Relaxation rate of a facilitated spin chain

In equilibrium the sites of an infinite chain independently hold 0 or 1, with probabilities 1/4 and 3/4. Site i is redrawn at rate 1 if at least one of the sets {i − 1, i + 1}, {i − 1, i + 3} and {i + 1, i + 2} holds only 1's, and is frozen otherwise. Bound the generator's gap Δ.

All bounds are rounded outwards (lower ones down, upper ones up). The percentage width comes from the printed bounds, as does the percentage after “at least”, which is rounded down.

Minus the generator is H = Σhᵢ, where hᵢ = g(1 − average over site i), and the rate g depends on the context, which is written with a dot for that site. A site with 111 on its right is always mobile, so that string can spread to free any site, and only constants are invariant.

On 2 free sites (in parentheses) between fixed ones, the nonzero blocks of H are
0(00,01,10,11)110 (and 2 more with this spectrum): [[3,−3,0,0], [−1,4,0,−3], [0,0,3,−3], [0,−1,−1,2]]/4, eigenvalues 0, 1/2, 1, 3/2
0(01,10,11)100 (and 4 more with this spectrum): [[3,0,−3], [0,3,−3], [−1,−1,2]]/4, eigenvalues 0, 3/4, 5/4
0(10,11)001 (and 4 more with this spectrum): [[3,−3], [−1,1]]/4, eigenvalues 0, 1
1(00,01,10,11)110 (and 1 more with this spectrum): [[6,−3,−3,0], [−1,4,0,−3], [−1,0,4,−3], [0,−1,−1,2]]/4, eigenvalues 0, 1 (×2), 2

On 3 free sites, the slowest blocks of H are
0(000,001,010,011,100,101,110,111)110 (and 1 more with this spectrum): [[3,−3,0,0,0,0,0,0], [−1,4,0,−3,0,0,0,0], [0,0,3,−3,0,0,0,0], [0,−1,−1,5,0,0,0,−3], [0,0,0,0,6,−3,−3,0], [0,0,0,0,−1,4,0,−3], [0,0,0,0,−1,0,4,−3], [0,0,0,−1,0,−1,−1,3]]/4, characteristic polynomial x(x − 1)²(256x⁵ − 1536x⁴ + 3392x³ − 3360x² + 1449x − 216), eigenvalues 0, 0.323, 0.566, 1 (×2), 1.23, …
0(001,010,011,101,110,111)100 (and 1 more with this spectrum): [[3,0,−3,0,0,0], [0,3,−3,0,0,0], [−1,−1,5,0,0,−3], [0,0,0,3,0,−3], [0,0,0,0,3,−3], [0,0,−1,−1,−1,3]]/4, characteristic polynomial x(4x − 3)²(4x − 5)(4x² − 9x + 3), eigenvalues 0, (9 − √33)/8, 3/4 (×2), 5/4, (9 + √33)/8

Upper bounds. A test function Σₓe^(ikx)uₓ gives Δ ≤ f/S, its Dirichlet form over its variance, per site. Below, [w] is 1 where the string w occurs and 0 elsewhere. For u = [000000] at k = 0, f sums probability × rate × |change|² over one direction of each move that contributes: 00000(1→0)11 27/65536 × 1/4 × 1. S is the Fourier sum of the covariances at all distances, and both come from unrounded values. The best few distinct bounds from each length of string, with k the best multiple of π/2 or π/3 for each u:
u | mean | covariance at distance 0, 1, … | k | S | f | Δ ≤
[0] | 1/4 | 3/16 | 0 | 3/16 | 81/512 | 27/32
[00] | 1/16 | 15/256, 3/256 | 0 | 21/256 | 27/512 | 9/14
[01] | 3/16 | 39/256, −9/256 | π | 57/256 | 27/128 | 18/19
[000] | 1/64 | 63/4096, 15/4096, 3/4096 | 0 | 99/4096 | 27/2048 | 6/11
[101] | 9/64 | 495/4096, −81/4096, 27/4096 | π | 711/4096 | 297/2048 | 66/79
[0000] | 1/256 | 255/65536, 63/65536, 15/65536, 3/65536 | 0 | 417/65536 | 27/16384 | 36/139
[00000] | 1/1024 | 0.000976, 0.000243, 0.0000601, 0.0000143, … | 0 | 1695/1048576 | 27/65536 | 144/565
[000000] | 1/4096 | 0.000244, 0.0000610, 0.0000152, 3.76×10⁻⁶, … | 0 | 6813/16777216 | 27/262144 | 192/757
Optimizing u on 2, 3, 7, 9 sites (2, 4, 64, 256 parameters, 0.3 s) gives Δ ≤ 0.631, 0.489, 0.166, 0.151 at k = 0.

Lower bounds. Let εₘ be the least nonzero level of m consecutive terms with the worst fixed boundary. Terms more than 3 apart commute, so their products are ≥ 0, and ‖h‖ ≤ 1. Squaring the block and adding its translates, as Knabe did, then gives Δ ≥ (mεₘ − 3²)/(m − 3), which no length below makes positive. More flexibly, a semidefinite program makes Σᵢⱼhᵢhⱼ/(m − |i − j|) − γΣhᵢ/m + Y⊗1 − 1⊗Y ≥ 0 on the block, where Y acts on the excited states of m − 1 terms, within each class of strings that they connect. Over all translates Y cancels and only distant products are missing, so H² ≥ γH and Δ ≥ γ.
m | largest matrix | εₘ ≥ | that boundary | unknowns in Y | γ | seconds
4 | 16 | 0.2454 | 0…110 | 241 | 0.106 | 0.2
5 | 32 | 0.2059 | 0…110 | 1066 | 0.117 | 0.7
6 | 64 | 0.1837 | 0…110 | 4478 | 0.122 | 22
7 | 128 | 0.1697 | 0…110 | – | not run | 0.1
8 | 256 | 0.1602 | 0…110 | – | not run | 0.3

What mattered at m = 5. Each version of that inequality is limited by a worst block state (uncertified), whose products at distance 0, 1, … add up to about the best γ, in units of its energy. With Y = 0 it has 17, 18, 11, 36, 18% of its energy on successive terms (averaged over degenerate states), whereas Y forces equal shares.
version | % of its energy in the leading contexts | products by distance | γ
Y = 0 | 0·111: 41, 1·111: 20, 1·011: 17, 1·001: 11, the rest: 11 | 1.000, −0.160, −0.253, −0.732, 0.011 | none
no products beyond distance 3 | 0·111: 72, 0·110: 14, 1·111: 4, 1·011: 4, the rest: 6 | 1.000, −0.559, −0.274, −0.054 | 0.113
full | 0·111: 74, 0·110: 14, 1·111: 4, 1·011: 3, the rest: 5 | 1.000, −0.583, −0.273, −0.027, 0.002 | 0.117

So 0.122 ≤ Δ ≤ 0.151, a width of 19% of the upper bound. The level ε₈ exceeds Δ by at least 6.0%.